Temple and Schur bounds for Fe₄ as a square with coupled diagonals

All 4 sites are Fe³⁺ (s = 5/2). H = Σ J Sᵢ·Sⱼ over 6 bonds (model values, cm⁻¹):
J = 30 on 1–3, 2–4
J = 22 on 1–2
J = 20 on 1–4, 2–3, 3–4
Bound E(S), the lowest energy of total spin S, and find the ground state's spin.

Bounds are rounded outwards (lower ones down, upper ones up), and the squared elements w and the terms of Schur's sum are rounded up. Errors and differences come from the printed numbers.

With S(…) summing spins, H is H₀ = 30 S₁·S₃ + 30 S₂·S₄ + 20 S(1,3)·S(2,4) plus V = 2 S₁·S₂. If S(1,3) and S(2,4) have spins a and b, H₀ has Kambe's levels ε = 5 a(a+1) + 5 b(b+1) + 10 S(S+1) − 525. Also 2 S₁·S₂ ≥ −2×(5/2)×(5/2 + 1) = −17.5.

By Weyl, a sector's nth level is at least its nth ε − 17.5; ρ is this bound for n = 2. Its first Kambe state has ⟨H⟩ = η ≥ E, where each bond of V adds J × projection factors × the dot product of the groups it joins. V's squared elements w to other states follow from 6j symbols, and only nonzero ones are listed. Temple gives E ≥ η − Σw/(ρ − η) if η < ρ. The Schur complement gives E ≥ L if L < ρ and Σ w/(ε − 17.5 − L) ≤ η − L.

S = 0, 6 multiplets: (a, b) = (0, 0) at ε = −525, (1, 1) at −505, (2, 2) at −465, (3, 3) at −405, …
  η = −525 + 0 = −525, and ρ = −522.5.
  To (1, 1) at −505: w = 2²×1225/48 < 102.1
  Temple: E ≥ −525 − 102.1/2.5 ≥ −565.84, worse than Weyl's −542.5.
  Schur: L = −533.94 works, as 102.1/11.44 ≤ 8.925 ≤ 8.94.

S = 1, 15 multiplets: (a, b) = (0, 1) at ε = −495, (1, 0) at −495, (1, 1) at −485, (1, 2) at −465, …
  η = −495 + 0 = −495. The lowest ε is degenerate, so Weyl's E ≥ −512.5 stands.

Diagonalization certifies −529.5504 ≤ E(0) ≤ −529.5503. Errors from that upper end, relative to η − E ≈ −525 + 529.5503 = 4.5503, with Schur and Ritz keeping the lowest Kambe states exactly:
  Weyl: ≥ −542.5 (285%)
  Temple: ≥ −565.84 (798%)
  1 state: ≥ −533.94 (96.5%), ≤ −525 (100%)
  2 states: ≥ −529.608 (1.3%), ≤ −529.36 (4.2%)
  3 states: ≥ −529.5505 (<0.01%), ≤ −529.5491 (0.026%)
Second-order perturbation theory, −525 − 102.1/20 ≈ −530.11, is too low by 12% of η − E.

For other spins Weyl gives E(2) ≥ −462.5 from (1, 1), E(3) ≥ −382.5 from (1, 2), E(4) ≥ −282.5 from (2, 2), and no less for the rest. So S = 0 is lowest, by between −512.5 + 529.5503 = 17.0503 and −495 + 529.5504 = 34.5504 cm⁻¹.